Band bottom of a hexagonal array of quantum dots with plane group p3

A particle in the infinite continuum has H = −∇²/(4π²) + V. The cell is spanned by two unit vectors 120° apart. With centres in fractional coordinates, V = −3 in discs of radius 0.06 centred at (0, 0.2), (0.2, 0) and (0.8, 0.8); V = −6 in discs of radius 0.12 centred at (13/30, 1/3), (2/3, 0.1) and (0.9, 17/30); and V = 0 elsewhere. Bound its least energy E₀.

Bounds are rounded outwards (lower ones down, upper ones up), and each term in a sum's upper bound is rounded up. Percentage widths come from the printed numbers.

The discs fill f = 3×π×0.06²/(√3/2) ≈ 0.03918 and 3×π×0.12²/(√3/2) ≈ 0.1567 of the cell. So ⟨V⟩ ≈ −1.058, its variance is σ² ≈ 4.875, and −6 ≤ E₀ ≤ −1.05. Wave vectors are listed in the reciprocal basis, so exp(2πi G·r) is periodic for integers G = (h, j), and |G|² = (4/3)[h² + hj + j²]. The ground state is periodic, and every wave but the constant has kinetic energy t = |G|² ≥ 4/3. Temple's bound fails, since 4/3 − 6 doesn't exceed ⟨V⟩. Capping all those t at 4/3 lowers H to 4/3 + V minus 4/3 times the projector on the constant. So E is a lower bound if 4/3 + V − E is positive, with harmonic mean at least 4/3. At E = −4.93 that mean is 1/(0.03918/(4/3 + 1.93) + 0.1567/(4/3 − 1.07) + 0.80412/(4/3 + 4.93)) ≈ 1.360.

The Fourier coefficients are V(G) = Σ V f F S, where F = 2J₁(x)/x at x = 2π|G| × radius, and S is the mean of exp(−2πi G·r) over the centres. Let w sum |V(G)|² over a set of equivalent G, so that by Parseval the w total σ². Off the constant, H ≥ t − 6, so by the Schur complement any E below −14/3 with Σ w/(t − 6 − E) ≤ ⟨V⟩ − E is a lower bound. Try E = −4.87, with F and w calculated from unrounded values:

G | count | t | x | F | S | w | w/(t − 1.13) ≤
(1, 0) | 6 | 4/3 | 0.44, 0.87 | 0.976, 0.908 | 0.539, −0.202 + 0.349i | 0.60584 | 2.980
(1, 1) | 6 | 4 | 0.75, 1.51 | 0.931, 0.741 | −0.064 − 0.438i, −0.256 + 0.594i | 1.0106 | 0.353
(2, 0) | 6 | 16/3 | 0.87, 1.74 | 0.908, 0.666 | −0.206, 0.159 + 0.276i | 0.2156 | 0.052
(1, 2) | 6 | 28/3 | 1.15, 2.30 | 0.843, 0.468 | −0.436 − 0.709i, 0.819 − 0.018i | 0.64024 | 0.079
(2, 1) | 6 | 28/3 | 1.15, 2.30 | 0.843, 0.468 | −0.436 − 0.709i, −0.425 − 0.700i | 1.1776 | 0.144
(3, 0) | 6 | 12 | 1.31, 2.61 | 0.801, 0.358 | −0.206, 0.127 | 0.00330 | 0.001
(2, 2) | 6 | 16 | 1.51, 3.02 | 0.741, 0.221 | −0.436 − 0.709i, −0.348 + 0.274i | 0.07303 | 0.005
(1, 3) | 6 | 52/3 | 1.57, 3.14 | 0.722, 0.182 | −0.064 − 0.438i, −0.248 + 0.130i | 0.01509 | 0.001
(3, 1) | 6 | 52/3 | 1.57, 3.14 | 0.722, 0.182 | −0.064 − 0.438i, 0.012 − 0.280i | 0.04346 | 0.003

The remaining 1.09, or 22% of σ², has t ≥ 64/3 and adds at most 0.054. The total, 3.672, is under ⟨V⟩ − E ≥ 3.812, so E₀ ≥ −4.87, which beats −4.93.

Now keep all waves below t = Λ, and write [g] for a function's matrix in them. Schur's bound subtracts ([V²] − [V]²)/(Λ − 6 − E) from [V]. Capping the kinetic energy at Λ replaces [V] by [1/(Λ + V − E)]⁻¹ − Λ + E, since a positive g is at least [1/g]⁻¹. Either way, E is a lower bound if t plus that matrix has no eigenvalue below E.

waves | Λ | Ritz (upper) | Schur | capped | width/(⟨V⟩ − E₀) | time
1 | 4/3 | −1.05 | −5.72 | −4.93 | 277% | 6 ms
7 | 4 | −1.42 | −4.43 | −3.55 | 152% | 7 ms
19 | 28/3 | −1.87 | −3.04 | −2.68 | 58% | 7 ms
73 | 28 | −2.438 | −2.515 | −2.506 | 4.9% | 20 ms
199 | 76 | −2.453 | −2.469 | −2.468 | 1.1% | 0.1 s
595 | 676/3 | −2.4565 | −2.4598 | −2.4598 | 0.24% | 2.4 s

So −2.4598 ≤ E₀ ≤ −2.4565. From 73 waves on, the width falls about as Λ^−1.5. The Ritz state has kinetic energy 1.4, and 0.47% and 64% of its weight in the two sets of discs, which fill 3.9% and 16%.

Second-order perturbation theory has Σw/t ≈ 0.4544 + 0.2527 + 0.0404 + 0.0686 + 0.1262 + 0.0003 + 0.0046 + 0.0009 + 0.0025, plus at most 0.052. Its energy, in [−2.07, −2.00], is provably too high.

At other strengths:

V scaled by | ⟨V⟩ | capped, one wave | E₀ from 199 waves
−1 | 1.06 | 0.21 | [0.535, 0.539]
0.25 | −0.26 | −0.67 | [−0.337, −0.335]
1 | −1.06 | −4.93 | [−2.468, −2.453]
4 | −4.23 | −22.89 | [−17.94, −17.80]